Cluster expansion of a lattice gas on the hexagonal lattice of chains: how to share the energy among clusters

The infinite hexagonal lattice of chains consists of the integer points (x, y, z), with metric R² = 3x² + 3xy + 3y² + 2z². Each site has an occupation n = 0 or 1, and H = Σ V nᵢnⱼ + Σ W nᵢnⱼnₖ + Σ Y nᵢnⱼnₖnₗ − Σ μ nᵢ, counting each pair once, with couplings labelled by symmetry class. W acts on every image of the equilateral triangle (0,0,0), (1,0,0), (0,1,0) (2 per site). Y acts on every image of the rectangle (0,0,0), (1,0,0), (0,0,1), (1,0,1) (3 per site).

class | R² | example | pairs per site
1 | 2 | (0,0,0) to (0,0,1) | 1
2 | 3 | (0,0,0) to (1,0,0) | 3

Bound the ground-state energy per site, E₀, for (V₁, V₂, W, Y, μ) = (5, 1, 2, −1, 5), (3, 2, −1, 1, 13) and (8, 2, −3, −2, 2).

With spatial averages θ = ⟨n⟩, P = ⟨nᵢnⱼ⟩, T = ⟨nᵢnⱼnₖ⟩ and U = ⟨nᵢnⱼnₖnₗ⟩, the energy per site is E = V₁P₁ + 3V₂P₂ + 2WT + 3YU − μθ. If a cluster's energy ε averages to E over its symmetry images, then E₀ ≥ min ε. Equal shares divide each coefficient by the number of such terms in the cluster. Optimized shares, from a linear program, move weight between terms that are congruent under the lattice's symmetries. Consistent marginals also allow differences of congruent products that are not in H, which average to zero too. Every bound is checked exactly on all states. The clusters need not be nested, and a site's letter also stands for its value.

sites | cluster | terms in θ, P₁, P₂, T, U | states up to symmetry
6 | a (0,0,0), b (1,0,0), c (0,1,0), d (0,0,1), e (1,0,1), f (0,1,1) | 6, 3, 6, 2, 3 | 13
8 | a (0,0,0), b (1,0,0), c (0,1,0), d (1,1,0), e (0,0,1), f (1,0,1), g (0,1,1), k (1,1,1) | 8, 4, 10, 4, 5 | 58
9 | a (0,0,0), b (1,0,0), c (0,1,0), d (0,0,1), e (1,0,1), f (0,1,1), g (0,0,2), k (1,0,2), l (0,1,2) | 9, 6, 9, 3, 6 | 74
14 | a (1,0,0), b (2,0,0), c (0,1,0), d (1,1,0), e (2,1,0), f (0,2,0), g (1,2,0), k (1,0,1), l (2,0,1), m (0,1,1), o (1,1,1), p (2,1,1), r (0,2,1), s (1,2,1) | 14, 7, 24, 12, 12 | 904

The 6-site cluster can be checked by hand. The table below lists its states up to symmetry, with their sums of the terms in θ, P₁, P₂, T, U, and their energies.
For (5, 1, 2, −1, 5), equal shares for (θ, P₁, P₂, T, U) are (−5/6, 5/3, 1/2, 2, −1), which gives ε₁ ≥ −2.
For (3, 2, −1, 1, 13), equal shares are (−13/6, 1, 1, −1, 1), which gives ε₂ ≥ −17/3.
For (8, 2, −3, −2, 2), equal shares are (−1/3, 8/3, 1, −3, −2), which gives ε₃ ≥ −1.

abcdef | sums of its terms | 6ε₁ | 6ε₂ | 3ε₃
000000 | 0, 0, 0, 0, 0 | 0 | 0 | 0
000001 | 1, 0, 0, 0, 0 | −5 | −13 | −1
000011 | 2, 0, 1, 0, 0 | −7 | −20 | 1
000111 | 3, 0, 3, 1, 0 | 6 | −27 | −3
001001 | 2, 1, 0, 0, 0 | 0 | −20 | 6
001010 | 2, 0, 0, 0, 0 | −10 | −26 | −2
001011 | 3, 1, 1, 0, 0 | −2 | −27 | 8
001110 | 3, 0, 1, 0, 0 | −12 | −33 | 0
001111 | 4, 1, 3, 1, 0 | 11 | −34 | 4
011011 | 4, 2, 2, 0, 1 | 0 | −22 | 12
011101 | 4, 1, 2, 0, 0 | −4 | −34 | 10
011111 | 5, 2, 4, 1, 1 | 13 | −29 | 8
111111 | 6, 3, 6, 2, 3 | 24 | −18 | 0

For (5, 1, 2, −1, 5), take particles only where y + z ≡ 0 mod 2 (2-site cell, space group Immm). Its moments (θ, P₁, P₂, T, U) are (1/2, 0, 1/6, 0, 0), so E₀ ≤ −2. The table gives a lowest state of each cluster under equal shares, and its lower bounds. Gaps, in brackets, are relative to the ordering energy (a uniformly random configuration’s energy minus this one’s), −3/16 + 2 = 29/16. Consistent marginals gain nothing over optimized shares on these clusters. An entry “same” repeats the bound to its left.

sites | lowest state | equal | optimized
6 | 001110 | −2 | same
8 | 01101001 | −11/5 (11%) | −2
9 | 011100011 | −19/9 (6.1%) | −2
14 | 01100011000110 | −15/7 (7.9%) | −2

So E₀ = −2. On 8 sites equal shares pick 01101001, which, averaged over the cluster's symmetries, gives ⟨bc⟩ = 1/2 but ⟨ab⟩ = 0, although these are congruent.

For (3, 2, −1, 1, 13), take vacancies only where x − y − z ≡ 0 mod 3 (3-site cell, space group R-3m). Its moments are (2/3, 1/3, 1/3, 0, 0), so E₀ ≤ −17/3. Gaps, in brackets, are relative to the ordering energy, −69/16 + 17/3 = 65/48. Consistent marginals gain nothing over optimized shares on these clusters.

sites | lowest state | equal | optimized
6 | 001111 | −17/3 | same
8 | 10011111 | −25/4 (43%) | −17/3
9 | 111001111 | −58/9 (57%) | −17/3
14 | 01100011111111 | −6 (25%) | −17/3

So E₀ = −17/3. On 8 sites equal shares pick 10011111, which gives ⟨bf⟩ = 0 but ⟨ae⟩ = 1.

For (8, 2, −3, −2, 2), take particles only where z ≡ 0 mod 2 (2-site cell, space group P6/mmm). Its moments are (1/2, 0, 1/2, 1/2, 0), so E₀ ≤ −1. Gaps, in brackets, are relative to the ordering energy, 11/8 + 1 = 19/8. Consistent marginals gain nothing over optimized shares on these clusters.

sites | lowest state | equal | optimized
6 | 000111 | −1 | same
8 | 00001111 | −1 | same
9 | 111000111 | −4/3 (14%) | −1
14 | 00000001111111 | −1 | same

So E₀ = −1. On 9 sites equal shares pick 111000111, which gives ⟨de⟩ = 0 but ⟨ab⟩ = 1.

The linear programs for the two largest clusters took 0.07 s on 9 sites and 0.4 s on 14 sites.